A particle in a floor plan of nine rectangles

· A B C D
E F G H ·
I · · · ·

The columns are 2, 4, 2, 1 and 2 wide, and the rows, from the top, 1, 2 and 4 high. Bound the lowest eigenvalue λ of the continuum −∇² in the lettered region, with ψ = 0 on its walls. Where is the coarse lower bound's slack?

Bounds are rounded outwards (lower ones down, upper ones up). Gaps come from the printed bounds.

Enlarging the region lowers λ, so the enclosing 11×7 box gives λ ≥ π²(1/121 + 1/49) ≥ 0.2829. Rounding it into a disc of the same area 35 also lowers it (Faber–Krahn), so λ ≥ 2.4048²π/35 ≥ 0.5190. Along a wall-to-wall chord of length ℓ, the kinetic energy is at least π²/ℓ² per unit probability. Summed over the axis-parallel chords through a point, 1/ℓ² is 1/81 + 1/36 = 13/324 in E; 1/81 + 1/9 = 10/81 in A, B, C, F, G and H; 1/36 + 1/4 = 5/18 in I; 1/81 + 1 = 82/81 in D. So λ ≥ 13π²/324 ≥ 0.3960.

The inscribed 7×3 rectangle ABCFGH gives λ ≤ 58π²/441 ≤ 1.299. A better trial state mixes the normalized ground states of two rectangles, each extended by zero: u₁ on ABCFGH (7×3, level 1.299) and u₂ on EFGH (9×2, level 2.590). Where they overlap, (∫uᵢuⱼ, ∫∇uᵢ·∇uⱼ) is (0.740, 0.902) for u₁u₂. These are rounded to the safe side, and ψ = 25u₁ + u₂ has ∫ψ² ≥ 663 and ∫|∇ψ|² ≤ 859.565, so λ ≤ 1.297.

Hersch's method gives each shared edge its own number p, and adds p∫ψ² over that edge to the energy on one side and −p∫ψ² on the other, which changes nothing in total. Each rectangle then separates into intervals with these Robin coefficients at their ends (∞ at walls), and λ is at least the lowest rectangle's level. The table gives each interval's two coefficients and its ground state, with rounded constants and coordinates measured within the rectangle, and adds up the exact levels, each rounded down.

rectangle | x ends: ground state | y ends: ground state | level ≥
A | (∞, 0.25): sin(0.507x) | (−0.64, ∞): sin(1.00(1−y)) | 0.257 + 1.005 = 1.262
B | (−0.25, 0.84): sin(0.246(2−x) + 0.29) | (−0.57, ∞): sin(1.09(1−y)) | 0.060 + 1.184 = 1.244
C | (−0.84, 2.93): sinh(0.469(1−x) + 0.16) | (−0.45, ∞): sin(1.22(1−y)) | −0.221 + 1.479 = 1.258
D | (−2.93, ∞): sinh(2.93(2−x)) | (∞, ∞): sin(πy) | −8.585 + 9.869 = 1.284
E | (∞, −0.57): sinh(0.329x) | (1.1, ∞): sin(1.16(2−y)) | −0.108 + 1.354 = 1.246
F | (0.57, 0.14): sin(0.350x + 0.55) | (∞, 0.64): sin(1.06y) | 0.122 + 1.118 = 1.240
G | (−0.14, 0.91): sin(0.409(2−x) + 0.42) | (∞, 0.57): sin(1.04y) | 0.167 + 1.074 = 1.241
H | (−0.91, ∞): sin(0.515(1−x)) | (∞, 0.45): sin(0.997y) | 0.265 + 0.994 = 1.259
I | (∞, ∞): sin(πx/2) | (∞, −1.1): sinh(1.10y) | 2.467 − 1.210 = 1.257

Hence λ ≥ 1.240, set by F. Subdividing tightens this. Each row below uses the optimal p on its grid for the lower bound, and Rayleigh–Ritz with piecewise biquadratic functions for the upper one. Graded parts grow as 1:3:5:… from both ends.

parts per side | numbers p | functions | lower | upper | gap/upper | time
1 | 10 | 21 | 1.244 | 1.288 | 3.4% | 6 ms
2 equal | 56 | 113 | 1.257 | 1.276 | 1.5% | 10 ms
4 equal | 256 | 513 | 1.2652 | 1.2728 | 0.60% | 30 ms
8 equal | 1088 | 2177 | 1.2687 | 1.2721 | 0.27% | 90 ms
8 graded | 1088 | 2177 | 1.2703 | 1.2718 | 0.12% | 0.1 s
16 graded | 4480 | 8961 | 1.27126 | 1.27168 | 0.033% | 0.4 s

The certificate's 1.240 closes 96% of the gap between Faber–Krahn's 0.5190 and the upper bound 1.27168.

With undivided rectangles, the best p makes all 9 levels equal, and their Lagrange multipliers act as probabilities. On the best trial state the 9 inequalities have a total slack of 1.27168 − 1.244 ≈ 0.028. The shares, uncertified, are:

rectangle | multiplier | trial probability | slack
F | 57.5% | 55.2% | 68.5%
G | 19.2% | 23.6% | 0.2%
A | 13.3% | 12.9% | 6.5%
B | 4.9% | 5.8% | 1.4%
H | 1.0% | 1.3% | 0.3%
E | 3.2% | 0.8% | 19.0%
C | 0.3% | 0.3% | 2.6%
I | 0.6% | 0.1% | 1.2%
D | <0.1% | <0.1% | 0.3%